Partition function of an Ising ferromagnet on a 4×4 patch of the triangular lattice

Spins σ = ±1 on sites a to p have H = −ΣJσσ′ over 33 bonds.
J = 1: ab, ae, af, bc, bf, bg, cd, cg, ch, dh, ef, ei, ej, fg, fj, fk, gh, gk, gl, hl, ij, im, in, jk, jn, jo, kl, ko, kp, lp, mn, no, op
Bound ln Z at kT = 2.

Bounds are rounded outwards (lower ones down, upper ones up), and the gaps between them come from the printed numbers.

As a trial state, keep only the tree af, bf, ch, dh, ef, fj, fk, gh, gk, gl, ij, im, in, ko, kp. Correlations multiply along it, with t = tanh(1/2) = 0.4621, so the other bonds' J⟨σσ⟩ are: ab via f, t²; ae via f, t²; bc via fkgh, t⁵; bg via fk, t³; cd via h, t²; cg via h, t²; ei via fj, t³; ej via f, t²; fg via k, t²; hl via g, t²; jk via f, t²; jn via i, t²; jo via fk, t³; kl via g, t²; lp via gk, t³; mn via i, t²; no via ijfk, t⁵; op via k, t². Gibbs–Bogoliubov adds (12t² + 4t³ + 2t⁵)/T to 16 ln 2 + 15 ln cosh(1/2), so ln Z ≥ 14.391. Retuning the tree's correlations gives 17.723, with fk moving most, to 0.997.

If a random tree contains each bond with probability ρ, then H is the mean of tree models with couplings J/ρ, and convexity bounds ln Z from above. With the three trees
ae, af, bc, bf, cd, ch, fj, fk, gl, im, in, kl, ko, no, op
ab, bf, cd, cg, ef, ei, ej, fg, gh, gk, im, kp, lp, mn, op
ab, bg, ch, dh, ef, fg, fk, hl, ij, jk, jn, jo, kl, kp, mn
equally likely, ln Z ≤ 16 ln 2 + 8 ln cosh(3/4) + 7 ln cosh(3/2) ≤ 19.145. Over all 14,899,040 spanning trees, ρ is the effective resistance: it runs from 47/130 on fk to about 0.61 on cd. The unrounded values give 18.857.

Any n sites can hold Σρ ≤ n − 1, and within that limit the best ρ evens out |J|/ρ. Taking the densest part each time, and then contracting it, gives the bonds among a, b, c, e, f, g, h, i, j, k, l, n, o, p, with Σ|J| = 29 for 13 tree bonds; then cd, dh, im, mn, with Σ|J| = 4 for two tree bonds. So ln Z ≤ 16 ln 2 + 13 ln cosh(29/26) + 2 ln cosh(1) ≤ 18.774, whatever the signs.

Splitting Z by the relative signs of some spins merges them into one, which feels the sum of their fields. Each line bounds one branch's ln Z with its own best ρ, after any constant ΣJσσ′/T among the merged spins.
a = f: field 2b + 2e + g + j + k; 1/2 + 15 ln 2 + 12 ln cosh(7/6) + 2 ln cosh(1) ≤ 18.558
a = −f: field −g − j − k; −1/2 + 15 ln 2 + 14 ln cosh(1) ≤ 15.971
a = f = k: field 2b + 2e + 2g + 2j + l + o + p; 1 + 14 ln 2 + 4 ln cosh(5/4) + 7 ln cosh(17/14) + 2 ln cosh(1) ≤ 18.354
a = f = −k: field 2b + 2e − l − o − p; 14 ln 2 + 11 ln cosh(23/22) + 2 ln cosh(1) ≤ 15.729
a = −f = k: field l + o + p; −1 + 14 ln 2 + 10 ln cosh(9/10) + 3 ln cosh(5/6) ≤ 13.242
a = −f = −k: field −2g − 2j − l − o − p; 14 ln 2 + 5 ln cosh(11/10) + 8 ln cosh(1) ≤ 15.734
a = f = k = p: field 2b + 2e + 2g + 2j + 2l + 2o; 3/2 + 13 ln 2 + 6 ln cosh(4/3) + 4 ln cosh(5/4) + 2 ln cosh(1) ≤ 18.166
a = f = k = −p: field 2b + 2e + 2g + 2j; 1/2 + 13 ln 2 + 4 ln cosh(5/4) + 8 ln cosh(1) ≤ 15.525
a = f = −k = p: field 2b + 2e; −1/2 + 13 ln 2 + 2 ln cosh(1) + 10 ln cosh(9/10) ≤ 12.977
a = f = −k = −p: field 2b + 2e − 2l − 2o; 1/2 + 13 ln 2 + 10 ln cosh(11/10) + 2 ln cosh(1) ≤ 15.498
a = −f = k = p: field 2l + 2o; −1/2 + 13 ln 2 + 2 ln cosh(1) + 10 ln cosh(9/10) ≤ 12.977
a = −f = k = −p: field 0; −3/2 + 13 ln 2 + 10 ln cosh(9/10) ≤ 11.110
a = −f = −k = p: field −2g − 2j; −1/2 + 13 ln 2 + 2 ln cosh(1) + 10 ln cosh(9/10) ≤ 12.977
a = −f = −k = −p: field −2g − 2j − 2l − 2o; 1/2 + 13 ln 2 + 4 ln cosh(5/4) + 8 ln cosh(1) ≤ 15.525
The table sums Z over these branches and those of further splits, giving each its own retuned tree for the lower bound. The spins are picked greedily for the upper bound, in an untimed search. Gaps are relative to ln Z − 16 ln 2, which by enumeration is 6.799.
spins merged | ln Z ≥ | ln Z ≤ | gap | time
af | 17.743 | 18.631 | 13% | 0.2 s
afk | 17.755 | 18.495 | 11% | 0.3 s
afkp | 17.767 | 18.373 | 8.9% | 0.5 s
afkpg | 17.781 | 18.284 | 7.4% | 0.9 s
afkpgc | 17.811 | 18.194 | 5.6% | 1 s
afkpgcj | 17.823 | 18.112 | 4.3% | 3 s
afkpgcjn | 17.852 | 18.024 | 2.5% | 4 s

Of 18 rings of 3 bonds, none is frustrated; of 21 rings of 4 bonds, none is frustrated. Enumeration gives the levels −33 (×2), −29 (×4), −27 (×4), −25 (×30), … and ln Z = 17.889. Bethe's choice ρ = 1 gives 15.054, which the bounds already show to be too low. At other temperatures, without branching, ln Z is bounded as follows.
T | tree ≥ | exact | reweighted ≤
8 | 11.23 | 11.39 | 11.66
4 | 11.95 | 12.48 | 13.26
1 | 33.73 | 33.74 | 33.88
1/2 | 66.69 | 66.69 | 66.70